Proving Temple's hypothesis for ¹A₁, ³B₂ and ¹B₂ in Be₂Li⁹⁺ (equilateral triangle, R = 0.8 bohr)

Two electrons move in the continuum around fixed nuclei: Be(1), Be(2) and Li form an equilateral triangle of side R, where R = 0.8. In atomic units Ĥ = h₁ + h₂ + 1/r₁₂, with h = −∇²/2 − 4/r_Be(1) − 4/r_Be(2) − 3/r_Li. Energies omit the nuclear repulsion, 2·12/0.8 + 16/0.8 = 50. The point group is C2v, with Be(1) at (0, 0.40, −0.19), Be(2) at (0, −0.40, −0.19) and Li at (0, 0, 0.50). In each of the sectors ¹A₁ (totally symmetric), ³B₂ (transforming like y) and ¹B₂, the levels are E₀ ≤ E₁ ≤ …, with each multiplet counted once. How much repulsion must a bound on E₁ keep for Temple's inequality to bound E₀?

Bounds are rounded outwards (lower ones and ρ down, upper ones up). Gaps and widths come from the printed numbers, and the gaps are rounded up.

For a normalized ψ of K symmetrized correlated Gaussians, λ = ⟨Ĥ⟩ is an upper bound and r = (Ĥ − λ)ψ is the residual. If λ < ρ ≤ E₁, then (Ĥ − E₀)(Ĥ − ρ) ≥ 0, which gives Temple's E₀ ≥ λ − ‖r‖²/(ρ − λ). Even with half its kinetic energy, h is certified to stay above −27. So with T the electrons' kinetic energy and any s > 0, Ĥ + c ≥ (T + s)/2 for c = 54 + s/2. Dividing the product by Ĥ + c discounts the residual's short wavelengths, and gives the weighted bound E₀ ≥ λ − μ(ρ + c)/(ρ − λ) for a certified μ ≥ 2⟨r|(T + s)⁻¹|r⟩. Both norms are rounded up far enough to cover the rounding of λ.

The states of h below −2.89 are counted by the eigenvalues above 1 of its Birman–Schwinger kernel. Expanding that in 1950 Sturmians, with a bound on the rest, shows that eigenvalue number 30 is at most 0.966, so there are only 29: 12×a₁ + 7×b₂ + 7×b₁ + 3×a₂. Gaussian orbitals |i⟩ approximate those, and 5×a₁ + 3×b₂ + a₂ + b₁ more, marked °, allow for correlation. Bounds on their residuals prove h ≥ Σ eᵢ|i⟩⟨i| − 2.89(1 − P), where P projects on all 39. These are the main ones used below, with their radius about the centre of charge, their mean inverse distance from each kind of centre (which shows where they sit) and their e:

orbital | √⟨r²⟩ | ⟨1/r_Be(1)⟩ | ⟨1/r_Li⟩ | e
1a₁ | 0.507 | 2.56 | 1.65 | −18.432
1b₂ | 0.602 | 2.86 | 1.25 | −14.922
2a₁ | 0.665 | 1.53 | 3.15 | −12.852
2b₂ | 1.0 | 1.20 | 1.32 | −7.141
3b₂ | 1.4 | 1.06 | 0.76 | −6.042
6a₁ | 1.5 | 0.82 | 1.10 | −5.669
12a₁ | 2.6 | 0.51 | 0.61 | −3.290
17a₁° | 1.4 | 1.52 | 1.83 | −0.757

Without repulsion a configuration has its bare energy, the sum of its e. A state with an electron outside P is only known to lie above −18.432 − 2.89 = −21.322, a ceiling on every bound from these orbitals. Bazley's projection restores part of the repulsion: by Cauchy–Schwarz, 1/r₁₂ is at least the operator that is (Q r₁₂ Q)⁻¹ on a set Q of configurations and 0 elsewhere, so that replacement lowers every level. A bound is set either by an eigenvalue of the matrix inside Q or by something left outside. Q starts from the lowest two configurations. Each later step adds the lowest one outside if that holds the bound down, and otherwise the one that gains most at that step. The first few give a certificate: with their bare energies D on a diagonal and a rounded matrix M ≥ Q r₁₂ Q, completing squares in D + M⁻¹ − x leaves as many negative ones as there are eigenvalues below x. That is done with the exact M⁻¹ and shown rounded, without terms under 0.0005, and rounding M and x can leave it a little below the table's row for the same configurations. The conclusions use each table's last row, and not these short certificates. Each table also shows how far below λ the two bounds on E₀ fall with that ρ, rounded up.

¹A₁ has 17·18/2 (a₁⊗a₁) + 10·11/2 (b₂⊗b₂) + 8·9/2 (b₁⊗b₁) + 4·5/2 (a₂⊗a₂) = 254 configurations. With K = 256 (44 s), λ = −34.9159661, ‖r‖² = 1.32, s = 10, c = 59 and μ = 1.30×10⁻⁵.

added to Q | its bare energy | ρ set by | ρ | ρ − λ | Temple gap | weighted gap
nothing |  | 1a₁ 2a₁ | −31.284 | 3.6319661 | 0.364 | 0.0000993
(1a₁)² | −18.432 − 18.432 = −36.864 | 1a₁ 2a₁ | −31.284 | 3.6319661 | 0.364 | 0.0000993
1a₁ 2a₁ | −18.432 − 12.852 = −31.284 | Q's matrix | −29.892 | 5.0239661 | 0.263 | 0.0000754
(2a₁)² | −12.852 − 12.852 = −25.704 | Q's matrix | −29.858 | 5.0579661 | 0.261 | 0.0000750
1a₁ 6a₁ | −18.432 − 5.669 = −24.101 | (1b₂)² | −29.844 | 5.0719661 | 0.261 | 0.0000748
(1b₂)² | −14.922 − 14.922 = −29.844 | Q's matrix | −29.827 | 5.0889661 | 0.260 | 0.0000746
1a₁ 17a₁° | −18.432 − 0.757 = −19.189 | Q's matrix | −29.806 | 5.1099661 | 0.259 | 0.0000743
all 254 |  | Q's matrix | −29.681 | 5.2349661 | 0.253 | 0.0000729

Dropping the repulsion already gives ρ > λ. For the first three, with x = −29.861:

rows of M | rows of M⁻¹, to four decimals | diagonal of D + M⁻¹ − x
0.647  −0.042  0.085 | 1.5715  0.0595  −0.1677 | −5.4315
−0.042  0.723  −0.137 | 0.0595  1.4351  0.2561 | 0.0121
0.085  −0.137  0.748 | −0.1677  0.2561  1.4029 | 5.5599

The quadratic form is about 5.560(v₃ − 0.030v₁ + 0.046v₂)² − 5.437(v₁ − 0.012v₂)² + 0.0011v₂². Outside Q nothing is below (1b₂)² at −29.844, so E₁ ≥ −29.861, against the table's −29.858.

³B₂ has 17·10 (a₁⊗b₂) + 8·4 (b₁⊗a₂) = 202 configurations. With K = 256 (38 s), λ = −32.0423655, ‖r‖² = 1.16, s = 10, c = 59 and μ = 8.19×10⁻⁶.

added to Q | its bare energy | ρ set by | ρ | ρ − λ | Temple gap | weighted gap
nothing |  | 1b₂ 2a₁ | −27.774 | 4.2683655 | 0.272 | 0.0000600
1a₁ 1b₂ | −18.432 − 14.922 = −33.354 | 1b₂ 2a₁ | −27.774 | 4.2683655 | 0.272 | 0.0000600
1b₂ 2a₁ | −14.922 − 12.852 = −27.774 | Q's matrix | −26.680 | 5.3623655 | 0.217 | 0.0000494
1b₂ 6a₁ | −14.922 − 5.669 = −20.591 | Q's matrix | −26.665 | 5.3773655 | 0.216 | 0.0000493
2a₁ 3b₂ | −12.852 − 6.042 = −18.894 | Q's matrix | −26.653 | 5.3893655 | 0.216 | 0.0000492
1b₂ 17a₁° | −14.922 − 0.757 = −15.679 | Q's matrix | −26.644 | 5.3983655 | 0.215 | 0.0000491
1b₂ 12a₁ | −14.922 − 3.290 = −18.212 | Q's matrix | −26.635 | 5.4073655 | 0.215 | 0.0000491
all 202 |  | Q's matrix | −26.576 | 5.4663655 | 0.213 | 0.0000486

Dropping the repulsion already gives ρ > λ. For the first three, with x = −26.668:

rows of M | rows of M⁻¹, to four decimals | diagonal of D + M⁻¹ − x
0.873  −0.002  0.026 | 1.1460  −0.0005  −0.0193 | −5.5400
−0.002  0.915  −0.143 | −0.0005  1.1089  0.1025 | 0.0029
0.026  −0.143  1.547 | −0.0193  0.1025  0.6562 | 6.7332

The quadratic form is about 6.733(v₃ − 0.003v₁ + 0.015v₂)² − 5.540v₁² + 0.0014v₂². Outside Q nothing is below 1a₁ 2b₂ at −25.573, so E₁ ≥ −26.668, against the table's −26.665.

¹B₂ has 17·10 (a₁⊗b₂) + 8·4 (b₁⊗a₂) = 202 configurations. With K = 256 (43 s), λ = −30.9049846, ‖r‖² = 1.29, s = 10, c = 59 and μ = 1.16×10⁻⁵.

added to Q | its bare energy | ρ set by | ρ | ρ − λ | Temple gap | weighted gap
nothing |  | 1b₂ 2a₁ | −27.774 | 3.1309846 | 0.413 | 0.0001157
1a₁ 1b₂ | −18.432 − 14.922 = −33.354 | 1b₂ 2a₁ | −27.774 | 3.1309846 | 0.413 | 0.0001157
1b₂ 2a₁ | −14.922 − 12.852 = −27.774 | Q's matrix | −26.577 | 4.3279846 | 0.299 | 0.0000870
1a₁ 2b₂ | −18.432 − 7.141 = −25.573 | Q's matrix | −26.560 | 4.3449846 | 0.297 | 0.0000867
1b₂ 6a₁ | −14.922 − 5.669 = −20.591 | Q's matrix | −26.545 | 4.3599846 | 0.296 | 0.0000864
2a₁ 3b₂ | −12.852 − 6.042 = −18.894 | Q's matrix | −26.534 | 4.3709846 | 0.296 | 0.0000862
1b₂ 17a₁° | −14.922 − 0.757 = −15.679 | Q's matrix | −26.524 | 4.3809846 | 0.295 | 0.0000860
all 202 |  | Q's matrix | −26.412 | 4.4929846 | 0.288 | 0.0000842

Dropping the repulsion already gives ρ > λ. For the first three, with x = −26.562:

rows of M | rows of M⁻¹, to four decimals | diagonal of D + M⁻¹ − x
0.531  −0.111  −0.051 | 1.9518  0.2700  0.1265 | −4.8402
−0.111  0.868  −0.140 | 0.2700  1.2139  0.1692 | 0.0019
−0.051  −0.140  1.086 | 0.1265  0.1692  0.9486 | 1.9376

The quadratic form is about −4.840(v₁ − 0.056v₂ − 0.026v₃)² + 1.941(v₃ + 0.091v₂)² + 0.0009v₂². Outside Q nothing is below 1a₁ 3b₂ at −24.474, so E₁ ≥ −26.562, against the table's −26.560.

Below, E₀ is enclosed by λ and the smallest gap. Separate Ritz calculations bound E₁ from above. The width of E₀'s enclosure is given relative to the ionization energy (the ion's ground energy, from a separate trial function, less this level's upper bound: −18.415 + 34.915 = 16.500 for ¹A₁, −18.415 + 32.042 = 13.627 for ³B₂, −18.415 + 30.904 = 12.489 for ¹B₂).

sector | leading configurations of E₀ → E₁ (uncertified) | E₀ | width | E₁ | E₁ − E₀
¹A₁ | (1a₁)² (98%) → 1a₁ 2a₁ (95%) | [−34.9160390, −34.9159661] | 0.00044% | [−29.681, −29.573] | [5.234, 5.344]
³B₂ | 1a₁ 1b₂ (over 99%) → 1b₂ 2a₁ (over 99%) | [−32.0424141, −32.0423655] | 0.00036% | [−26.576, −26.516] | [5.466, 5.527]
¹B₂ | 1a₁ 1b₂ (98%) → 1b₂ 2a₁ (96%) | [−30.9050688, −30.9049846] | 0.00067% | [−26.412, −26.299] | [4.492, 4.607]

The second Ritz value of ψ's Gaussians, −29.570 in ¹A₁, −26.509 in ³B₂ and −26.279 in ¹B₂, is above E₁ and would be a false ρ. The lowest triplet is ³B₂, as the same methods give ³A₁ ≥ −30.052, ³B₁ ≥ −26.751 and ³A₂ ≥ −23.733.